Bottom of the lowest band, from local energies, in a simple cubic lattice with space group P4̄3m

A particle in the infinite continuum has H = −∇² + V, where

V = 2.5 C₁ − 0.5 C₂
C₁ = sin x sin y sin z
C₂ = cos 2x cos y + cos 2x cos z + cyclic

Lengths are in units of a/2π and energies of (2πħ/a)²/2m, for a cube of side a. Reciprocal vectors G = (h, j, l) have integer entries, and |G|² = h² + j² + l². Bound the least energy E₀, which is measured from V's mean. “+ cyclic” adds the two images, under x → y → z → x, of all the terms before it in its sum.

Bounds and percentage ranges are rounded outwards (lower limits down, upper ones up). Percentages come from the printed numbers.

Term by term V ≥ −(2.5×1 + 0.5×6) = −5.5, and subdividing the cell proves V ≥ v = −3.01. To improve on E₀ ≥ −3.01, write H = (∇ + ∇S)†·(∇ + ∇S) + ε, with S real and periodic. Here ε = V + ∇²S − |∇S|² is the local energy of exp(−S). The first term is nonnegative and annihilates exp(−S), so min ε ≤ E₀ ≤ max ε (Barta).

Build S from C₁ and C₂. Each symmetrized wave C below has −∇²C = tC, so its coefficient in ∇Cᵢ·∇Cⱼ is that in CᵢCⱼ times (tᵢ + tⱼ − t)/2.

wave | t | size at most
C₁ | 3 | 1
C₂ | 5 | 6
C₃ = cos(x + y) + cos(x − y) + cyclic | 2 | 6
C₄ = cos 2x + cos 2y + cos 2z | 4 | 3
C₅ = cos 2x cos y cos z + cyclic | 6 | 3
C₆ = sin 2x sin y sin z + cyclic | 6 | 3
C₇ = cos(2x + 2y) + cos(2x − 2y) + cyclic | 8 | 6
C₈ = cos 3x cos y + cos 3x cos z + cyclic | 10 | 6
C₉ = cos 2x cos 2y cos 2z | 12 | 1
C₁₀ = cos 3x cos 2y cos z + cos 3x cos y cos 2z + cyclic | 14 | 6
C₁₁ = sin 3x sin 2y sin z + sin 3x sin y sin 2z + cyclic | 14 | 6
C₁₂ = cos 4x + cos 4y + cos 4z | 16 | 3
C₁₃ = cos 4x cos y cos z + cyclic | 18 | 3
C₁₄ = cos(3x + 3y) + cos(3x − 3y) + cyclic | 18 | 6
C₁₅ = cos 4x cos 2y + cos 4x cos 2z + cyclic | 20 | 6

C₁² = 1/8 − (1/8) C₄ + (1/16) C₇ − (1/8) C₉, so |∇C₁|² = 3/8 − (1/8) C₄ − (1/16) C₇ + (3/8) C₉
C₁C₂ = −(1/2) C₆ + (1/4) C₁₁, so ∇C₁·∇C₂ = −(1/2) C₆ − (3/4) C₁₁
C₂² = 3/2 + (3/4) C₃ + (1/2) C₄ + 2 C₅ + (1/2) C₇ + (1/2) C₈ + 3 C₉ + C₁₀ + (1/2) C₁₂ + C₁₃ + (1/4) C₁₄ + (1/4) C₁₅, so |∇C₂|² = 15/2 + 3 C₃ + (3/2) C₄ + 4 C₅ + (1/2) C₇ − 3 C₉ − 2 C₁₀ − (3/2) C₁₂ − 4 C₁₃ − C₁₄ − (5/4) C₁₅

For S = s₁C₁ + s₂C₂, ε has mean −0.375 s₁² − 7.5 s₂², and its terms include C₁ times 2.5 − 3 s₁ and C₂ times −0.5 − 5 s₂.

The coefficients 5/6 and −0.1 would make ∇²S cancel V. Tuned for a term-by-term estimate, S = 0.6 C₁ − 0.1 C₂ gives
ε = −0.21 + 0.7 C₁ − 0.03 C₃ + 0.03 C₄ − 0.04 C₅ − 0.06 C₆ + 0.0175 C₇ − 0.105 C₉ + 0.02 C₁₀ − 0.09 C₁₁ + 0.015 C₁₂ + 0.04 C₁₃ + 0.01 C₁₄ + 0.0125 C₁₅.
The waves add up to at most 2.4400 in size, so E₀ ≥ −2.650.

Tuned for the true minimum, S = 0.73 C₁ − 0.075 C₂ gives
ε = −0.242025 + 0.31 C₁ − 0.125 C₂ − 0.016875 C₃ + 0.058175 C₄ − 0.0225 C₅ − 0.05475 C₆ + 0.03049375 C₇ − 0.1829625 C₉ + 0.01125 C₁₀ − 0.082125 C₁₁ + 0.0084375 C₁₂ + 0.0225 C₁₃ + 0.005625 C₁₄ + 0.00703125 C₁₅.
At (π, π/2, π/2), ε ≈ −0.783, and subdivision proves −0.821 ≤ ε ≤ 0.76 everywhere.

Since min ε is concave in S, it can be maximized numerically, and then proved by subdivision. The listed waves join S in order of their terms' sizes in the last ε above. The shortfall is measured from the upper end of −0.3414 ≤ E₀ ≤ −0.3413, which Ritz's method and a Schur complement give in 729 fully symmetric functions (the ground state is positive, so it has that symmetry).

waves in S | rounded coefficients of C₁, C₂ | E₀ ≥ | relative shortfall | time
C₁ and C₂ | 0.73, −0.075 | −0.821 | 141% | 0.2 s
+ C₇, C₁₁ | 0.81, −0.091 | −0.602 | 76% | 3.8 s
+ C₄, C₆, C₉ | 0.78, −0.091 | −0.549 | 61% | 6.1 s
+ C₃, C₅, C₈, C₁₀, C₁₂, C₁₃, C₁₄, C₁₅ | 0.79, −0.098 | −0.423 | 24% | 0.8 s

Add one wave to C₁ and C₂ and optimize again, for six of the 13 others. C₃ with a rounded coefficient of −0.017 gives E₀ ≥ −0.685 (removing 28% of the shortfall), C₄ with −0.018 gives −0.796 (5.2%), C₆ with −0.018 gives −0.709 (23%) and C₁₁ with −0.0082 gives −0.623 (41%). C₇ and C₉ each remove little or nothing.

Second-order perturbation theory gives −2.5²×(1/8)/3 − 0.5²×(3/2)/5 ≈ −0.3354, which is provably too high, by 1.7% to 1.8% of |E₀|.